H₄³⁺ as a zigzag: a lower bound from the local energy of a combination of Slater functions

An electron moves around these fixed nuclei, with positions (x, y, z) in bohr:
  1: charge 1 at (1.25, 0.43, 0)
  2: charge 1 at (0.5, −0.25, 0)
  3: charge 1 at (−0.5, 0.25, 0)
  4: charge 1 at (−1.25, −0.43, 0)
E is the ground-state energy. In atomic units, without the constant repulsion between the nuclei, H = −∇²/2 + V, where V is the sum over the nuclei of −(charge)/(distance from the nucleus). Write Δ for ∇².
A variational calculation with many Gaussians gives E ≈ −2.9141 (computed). The task is to prove a lower bound without a basis set.

Terms that are alike share a coefficient, and are written as sums:
  Σ is over all the nuclei
  Σ_A is over nuclei 1 and 4
  Σ_B is over nuclei 2 and 3
  Σ_K is over the pairs (1, 2) and (4, 3), 1.0 apart
  Σ_L is over the pair (2, 3), 1.1 apart
Inside a sum, a is the electron's distance from the first nucleus and b from the second. So |∇a| = 1 and Δa = 2/a, and c = ∇a·∇b is the cosine of the angle between the directions to the two nuclei. Also r² = x² + y² + z².

For a positive function P, which may have cusps but no kink across a surface, the local energy of φ = P is
  W = Hφ/φ = V − ΔP/(2P).
For any state ψ, integration by parts gives ⟨ψ|H − W|ψ⟩ = ∫|∇ψ − ψ∇φ/φ|²/2 ≥ 0, so E ≥ inf W (Barta's inequality). If P is a linear combination of fixed functions, W ≥ a given bound is one linear constraint on the coefficients for each point, so the best bound comes from linear programs, and needs no integrals. Only a few constraints are active. Adding a multiple of f to P changes W at the rate ((V − W)f − Δf/2)/P. The sum of these rates, weighted by the active constraints' Lagrange multipliers, is the rate at which the best bound starts to change, so it gives the coefficient's sign. The exception is an f that outgrows P far away, as a negative coefficient would then make P negative. Limits are for ε → 0⁺. Where W diverges, the constraint is that its leading coefficient is not negative, and the rates are those of that coefficient. The rates use the printed coefficients. Multipliers and optimized values are only computed. The multipliers add up to 1, apart from those where W diverges, and negligible ones are left out. “Proved” means that P > 0 and W ≥ the bound were verified for all configurations by interval arithmetic on boxes, with 1/r as a coordinate far away, and with each pole bounded through its coefficient. Proved bounds are rounded down, and the gaps and their percentages come from the bounds and E as printed.

Far away, W tends to −k²/2 if P falls off as exp(−kr), so the bound can only approach E if k ≤ √(−2E) ≈ 2.41. Start with equal orbitals on all the nuclei, P = Σ(exp(−2.3a)). At a nucleus, W has a pole with coefficient 2.3/P minus the charge. For one nucleus of each kind:
  nucleus 1: P ≈ 1.117, coefficient 1.059
  nucleus 2: P ≈ 1.191, coefficient 0.931
No pole is negative, and E ≥ −4.06 is proved, which leaves a gap of 1.1 to the computed E. W is lowest at (0.3, 0.4, 0), 0.68 from nucleus 2, which is constraint (1).

Each new term comes from a scan of simple ones, with exponents and constants sized from the variational calculation. Every candidate in turn is added, with all the coefficients roughly optimized, and is set aside if that fails or makes them very large. One of the rest is picked by how close its bound comes to the computed E, with a penalty for a long formula. The other candidates shown are sampled afterwards, favouring those that gain, but leaving out any that beat it or nearly tie. Pairs of the candidates shown are tried too, though some may be skipped. A pair is kept only if it looks clearly better than those tried that include the term picked and have no tiny coefficient. The search also tries dropping a term that it added earlier. These tries are reported only when they are adopted.

Round 1. About 80 candidates are tried for a term βf, including these:
  f = exp(−4√(2 + r²)), Δf = (16r²/(2 + r²) + 4r²/((2 + r²)√(2 + r²)) − 12/√(2 + r²)) exp(−4√(2 + r²)).
  f = Σ_L((a² − b²) exp(−4a) + (b² − a²) exp(−4b)), Δf = Σ_L((−24a + 8b²/a + 16a² − 16b² + 16bc) exp(−4a) + (8a²/b − 24b − 16a² + 16ac + 16b²) exp(−4b)).
  f = Σ_B(a³ exp(−2.3a)), Δf = Σ_B((12a − 18.4a² + 5.29a³) exp(−2.3a)). It outgrows P far away, so β ≥ 0.
  f = Σ_K(b exp(−2.3a)), Δf = Σ_K((2/b − 4.6b/a + 5.29b − 4.6c) exp(−2.3a)). It outgrows P far away, so β ≥ 0.
  f = Σ_K((b − a) exp(−2.3b)), Δf = Σ_K((−2/a + 2/b − 4.6(b − a)/b + 4.6(c − 1) + 5.29(b − a)) exp(−2.3b)).
  f = Σ_L(ab exp(−2a − 2b)), Δf = Σ_L((2a/b + 2b/a − 8a − 8b + 2c + 8ab − 4ac − 4bc + 8abc) exp(−2a − 2b)).
With all the coefficients optimized again:
  f | rate at (1) | best β | bound
  exp(−4√(2 + r²)) | 0.014 | 56 | −3.64
  Σ_L((a² − b²) exp(−4a) + (b² − a²) exp(−4b)) | 1.4 | 0.25 | −3.79
  Σ_B(a³ exp(−2.3a)) | −0.43 | no gain (meaning under about 1% of what is left to gain)
  Σ_K(b exp(−2.3a)) | −0.29 | no gain
  Σ_K((b − a) exp(−2.3b)) | 0.34 | no gain
  Σ_L(ab exp(−2a − 2b)) | 0.16 | 4.6 | −3.56
Keep Σ_L(ab exp(−2a − 2b)), so that P = Σ(exp(−2.3a)) + β Σ_L(ab exp(−2a − 2b)).
With β = 5, E ≥ −3.57 is proved, which leaves a gap of 0.66.
At the optimum, the active constraints are:
  (1) (0, 0, 1.8), 1.9 from nuclei 2 and 3: multiplier 0.73
  (2) (0.57, 0.42, 0), 0.67 from nucleus 2: multiplier 0.27

Round 2. About 80 candidates are tried for a term γf, including these:
  f = Σ_B(exp(−2.3a)/(1 + a)), Δf = Σ_B((−4.6/(a(1 + a)) + 5.29/(1 + a) − 2/(a(1 + a)²) + 4.6/(1 + a)² + 2/(1 + a)³) exp(−2.3a)).
  f = Σ_A(a exp(−2.3a)), Δf = Σ_A((2/a − 9.2 + 5.29a) exp(−2.3a)). It outgrows P far away, so γ ≥ 0.
  f = Σ_K((a + b)² exp(−1.15a − 1.15b)), Δf = Σ_K((4(a + b)/a − 2.3(a + b)²/a + 4(a + b)/b − 2.3(a + b)²/b + 4(1 + c) − 9.2(1 + c)(a + b) + 2.645(1 + c)(a + b)²) exp(−1.15a − 1.15b)). It outgrows P far away, so γ ≥ 0.
  f = z² exp(−4√(2 + r²)), Δf = (2 + 16r²z²/(2 + r²) + 4r²z²/((2 + r²)√(2 + r²)) − 28z²/√(2 + r²)) exp(−4√(2 + r²)).
  f = Σ_K(exp(−2.3b)/(3 + a)), Δf = Σ_K((−4.6/(b(3 + a)) + 5.29/(3 + a) − 2/(a(3 + a)²) + 4.6c/(3 + a)² + 2/(3 + a)³) exp(−2.3b)).
  f = Σ_A(a² exp(−6a)), Δf = Σ_A((6 − 36a + 36a²) exp(−6a)).
  f = Σ_K((b² − a²) exp(−4b)), Δf = Σ_K((8a²/b − 24b − 16a² + 16ac + 16b²) exp(−4b)).
With all the coefficients optimized again:
  f | rates at (1), (2) | weighted sum | best γ | bound
  Σ_B(exp(−2.3a)/(1 + a)) | −0.11, −0.33 | −0.17 | −0.29 | −3.50
  Σ_A(a exp(−2.3a)) | 0.45, 0.21 | 0.39 | 0.40 | −3.44
  Σ_K((a + b)² exp(−1.15a − 1.15b)) | 10, −0.68 | 7.1 | 0.016 | −3.46
  z² exp(−4√(2 + r²)) | 0.014, −0.0029 | 0.0094 | 4.8 | −3.53
  Σ_K(exp(−2.3b)/(3 + a)) | −0.017, −0.016 | −0.017 | no gain
  Σ_A(a² exp(−6a)) | −0.0029, 0.014 | 0.0017 | no gain
  Σ_K((b² − a²) exp(−4b)) | 0.12, 0.82 | 0.31 | 0.16 | −3.51
Keep Σ_A(a exp(−2.3a)), so that P = Σ(exp(−2.3a)) + β Σ_L(ab exp(−2a − 2b)) + γ Σ_A(a exp(−2.3a)).
With γ = 0.4 and β = 6, E ≥ −3.44 is proved, which leaves a gap of 0.53.
At the optimum, the active constraints are:
  (1) (0.23, −0.02, 0), 0.35 from nucleus 2: multiplier 0.48
  (2) (0, 0, 1.7), 1.8 from nuclei 2 and 3: multiplier 0.4
  (3) (−0.6, −0.3, 0), 0.56 from nucleus 3: multiplier 0.12

Round 3. So far k = 2.3. Try other values in P = Σ(exp(−ka)) + β Σ_L(ab exp(−2a − 2b)) + γ Σ_A(a exp(−ka)), optimizing the coefficients for each:
  k = 1.7: −3.69
  k = 1.9: −3.54
  k = 2.1: −3.44
  k = 2.2: −3.43
  k = 2.3: −3.44
  k = 2.4: −3.50
Keep k = 2.2, so that P = Σ(exp(−2.2a)) + β Σ_L(ab exp(−2a − 2b)) + γ Σ_A(a exp(−2.2a)).
With γ = 0.08 and β = 6, E ≥ −3.45 is proved, which leaves a gap of 0.54.

Round 4. About 80 candidates are tried for a term δf, including these:
  f = Σ_K(exp(−2.2b)/(3 + a)), Δf = Σ_K((−4.4/(b(3 + a)) + 4.84/(3 + a) − 2/(a(3 + a)²) + 4.4c/(3 + a)² + 2/(3 + a)³) exp(−2.2b)).
  f = Σ_L(b² exp(−2.2a) + a² exp(−2.2b)), Δf = Σ_L((6 − 4.4b²/a + 4.84b² − 8.8bc) exp(−2.2a) + (6 − 4.4a²/b + 4.84a² − 8.8ac) exp(−2.2b)). It outgrows P far away, so δ ≥ 0.
  f = Σ_K((b² − a²) exp(−4b)).
  f = Σ_A(exp(−2.2a)), Δf = Σ_A((4.84 − 4.4/a) exp(−2.2a)).
  f = Σ_L(exp(−2.2b)/(3 + a) + exp(−2.2a)/(3 + b)), Δf = Σ_L((−4.4/(a(3 + b)) + 4.84/(3 + b) − 2/(b(3 + b)²) + 4.4c/(3 + b)² + 2/(3 + b)³) exp(−2.2a) + (−4.4/(b(3 + a)) + 4.84/(3 + a) − 2/(a(3 + a)²) + 4.4c/(3 + a)² + 2/(3 + a)³) exp(−2.2b)).
  f = Σ_B(a² exp(−2.2a)), Δf = Σ_B((6 − 13.2a + 4.84a²) exp(−2.2a)). It outgrows P far away, so δ ≥ 0.
  f = Σ_B(a exp(−4a)), Δf = Σ_B((2/a − 16 + 16a) exp(−4a)).
With all the coefficients optimized again:
  f | best δ | bound
  Σ_K(exp(−2.2b)/(3 + a)) | 4.7 | −3.34
  Σ_L(b² exp(−2.2a) + a² exp(−2.2b)) | no gain
  Σ_K((b² − a²) exp(−4b)) | 0.041 | −3.42
  Σ_A(exp(−2.2a)) | −0.32 | −3.40
  Σ_L(exp(−2.2b)/(3 + a) + exp(−2.2a)/(3 + b)) | 1.4 | −3.37
  Σ_B(a² exp(−2.2a)) | no gain
  Σ_B(a exp(−4a)) | 0.22 | −3.41
Keep Σ_K(exp(−2.2b)/(3 + a)), so that P = Σ(exp(−2.2a)) + β Σ_L(ab exp(−2a − 2b)) + γ Σ_A(a exp(−2.2a)) + δ Σ_K(exp(−2.2b)/(3 + a)).
With δ = 5, γ = 0.8 and β = 12, E ≥ −3.35 is proved, which leaves a gap of 0.44.
At the optimum, the active constraints are:
  (1) (0, 0, 1.6), 1.7 from nuclei 2 and 3: multiplier 0.54
  (2) (−0.17, 0.09, 0), 0.37 from nucleus 3: multiplier 0.46
  (3) (ε − 1.25, −0.43, 0), on nucleus 4: the coefficient of 1/ε in W, multiplier 0.026

Round 5. About 80 candidates are tried for a term ηf, including these:
  f = Σ_B(a exp(−2.2a)), Δf = Σ_B((2/a − 8.8 + 4.84a) exp(−2.2a)).
  f = Σ_K(b exp(−2.2a)), Δf = Σ_K((2/b − 4.4b/a + 4.84b − 4.4c) exp(−2.2a)).
  f = Σ_K(exp(−1.1a − 2.2b)), Δf = Σ_K((−2.2/a − 4.4/b + 1.21(5 + 4c)) exp(−1.1a − 2.2b)).
  f = Σ_L(exp(−1.1a − 2.2b) + exp(−2.2a − 1.1b)), Δf = Σ_L((−2.2/a − 4.4/b + 1.21(5 + 4c)) exp(−1.1a − 2.2b) + (−4.4/a − 2.2/b + 1.21(5 + 4c)) exp(−2.2a − 1.1b)).
  f = Σ_L((a − b) exp(−2.2a) + (b − a) exp(−2.2b)), Δf = Σ_L((2/a − 2/b − 8.8 + 4.4b/a + 4.84a − 4.84b + 4.4c) exp(−2.2a) + (−2/a + 2/b − 8.8 + 4.4a/b − 4.84a + 4.84b + 4.4c) exp(−2.2b)).
  f = Σ_A(a² exp(−4a)), Δf = Σ_A((6 − 24a + 16a²) exp(−4a)).
  f = Σ_L(exp(−2.2b)/(1 + a) + exp(−2.2a)/(1 + b)), Δf = Σ_L((−4.4/(a(1 + b)) + 4.84/(1 + b) − 2/(b(1 + b)²) + 4.4c/(1 + b)² + 2/(1 + b)³) exp(−2.2a) + (−4.4/(b(1 + a)) + 4.84/(1 + a) − 2/(a(1 + a)²) + 4.4c/(1 + a)² + 2/(1 + a)³) exp(−2.2b)).
With all the coefficients optimized again:
  f | rates at (1), (2), (3) | weighted sum | best η | bound
  Σ_B(a exp(−2.2a)) | 0.44, −0.051, −0.11 | 0.21 | 0.11 | −3.32
  Σ_K(b exp(−2.2a)) | 0.12, −0.13, 0.83 | 0.027 | no gain
  Σ_K(exp(−1.1a − 2.2b)) | −0.054, −0.058, 0.0046 | −0.056 | −0.18 | −3.33
  Σ_L(exp(−1.1a − 2.2b) + exp(−2.2a − 1.1b)) | −0.069, 0.66, −0.016 | 0.27 | 0.23 | −3.29
  Σ_L((a − b) exp(−2.2a) + (b − a) exp(−2.2b)) | 0.12, 1.1, 0.047 | 0.57 | 0.49 | −3.22
  Σ_A(a² exp(−4a)) | −0.019, −0.025, −0.00013 | −0.022 | −0.50 | −3.33
  Σ_L(exp(−2.2b)/(1 + a) + exp(−2.2a)/(1 + b)) | −0.044, 0.49, −0.036 | 0.20 | 0.26 | −3.29
Keep Σ_L((a − b) exp(−2.2a) + (b − a) exp(−2.2b)), so that P = Σ(exp(−2.2a)) + β Σ_L(ab exp(−2a − 2b)) + γ Σ_A(a exp(−2.2a)) + δ Σ_K(exp(−2.2b)/(3 + a)) + η Σ_L((a − b) exp(−2.2a) + (b − a) exp(−2.2b)).
With η = 0.5, δ = 4, γ = 0.9 and β = 6.6, E ≥ −3.23 is proved, which leaves a gap of 0.32.
At the optimum, the active constraints are:
  (1) (0.64, 0.47, 0), 0.61 from nucleus 1: multiplier 0.94
  (2) (0, 0, 1.4), 1.5 from nuclei 2 and 3: multiplier 0.06
  (3) (ε − 0.5, 0.25, 0), on nucleus 3: the coefficient of 1/ε in W, multiplier 0.23
  (4) (ε − 1.25, −0.43, 0), on nucleus 4: the coefficient of 1/ε in W, multiplier 0.12

Round 6. About 80 candidates are tried for a term ζf, including these:
  f = z² exp(−4√(1 + r²)), Δf = (2 + 16r²z²/(1 + r²) + 4r²z²/((1 + r²)√(1 + r²)) − 28z²/√(1 + r²)) exp(−4√(1 + r²)).
  f = Σ_K((b − a) exp(−2.2b)), Δf = Σ_K((−2/a + 2/b − 8.8 + 4.4a/b − 4.84a + 4.84b + 4.4c) exp(−2.2b)).
  f = Σ_K(b² exp(−2.2a)), Δf = Σ_K((6 − 4.4b²/a + 4.84b² − 8.8bc) exp(−2.2a)). It outgrows P far away, so ζ ≥ 0.
  f = Σ_K(ab exp(−1.1a − 1.1b)), Δf = Σ_K((2a/b + 2b/a − 2.2a(2 + c) − 2.2b(2 + c) + 2c + 2.42ab(1 + c)) exp(−1.1a − 1.1b)). It outgrows P far away, so ζ ≥ 0.
  f = Σ_L(ab exp(−3a − 3b)), Δf = Σ_L((2a/b + 2b/a − 6a(2 + c) − 6b(2 + c) + 2c + 18ab(1 + c)) exp(−3a − 3b)).
  f = Σ_B(a exp(−4a)).
  f = Σ_B(exp(−6a)), Δf = Σ_B((36 − 12/a) exp(−6a)).
With all the coefficients optimized again:
  f | rates at (1), (2), (3), (4) | weighted sum | best ζ | bound
  z² exp(−4√(1 + r²)) | −0.0055, 0.020, 0, 0 | −0.0040 | no gain
  Σ_K((b − a) exp(−2.2b)) | 0.58, 0.065, −1.1, 0.011 | 0.30 | 0.059 | −3.21
  Σ_K(b² exp(−2.2a)) | −0.82, 0.20, −0.014, 0.91 | −0.65 | no gain
  Σ_K(ab exp(−1.1a − 1.1b)) | −0.053, 0.71, −0.22, −0.28 | −0.091 | no gain
  Σ_L(ab exp(−3a − 3b)) | −0.0018, −0.0055, −0.021, −0.00034 | −0.0069 | −14 | −3.17
  Σ_B(a exp(−4a)) | −0.033, −0.067, −0.53, −0.015 | −0.16 | −0.66 | −3.19
  Σ_B(exp(−6a)) | −0.13, −0.013, 2.6, −0.0018 | 0.47 | 0.048 | −3.21
Keep Σ_L(ab exp(−3a − 3b)), so that P = Σ(exp(−2.2a)) + β Σ_L(ab exp(−2a − 2b)) + γ Σ_A(a exp(−2.2a)) + δ Σ_K(exp(−2.2b)/(3 + a)) + η Σ_L((a − b) exp(−2.2a) + (b − a) exp(−2.2b)) + ζ Σ_L(ab exp(−3a − 3b)).
With ζ = −14, η = 0.6, δ = 4, γ = 0.94 and β = 7, E ≥ −3.18 is proved, which leaves a gap of 0.27.

In all, P = Σ(exp(−2.2a)) + 7 Σ_L(ab exp(−2a − 2b)) + 0.94 Σ_A(a exp(−2.2a)) + 4 Σ_K(exp(−2.2b)/(3 + a)) + 0.6 Σ_L((a − b) exp(−2.2a) + (b − a) exp(−2.2b)) − 14 Σ_L(ab exp(−3a − 3b))
gives E ≥ −3.18. The gap is 9.1% of the binding energy, −E.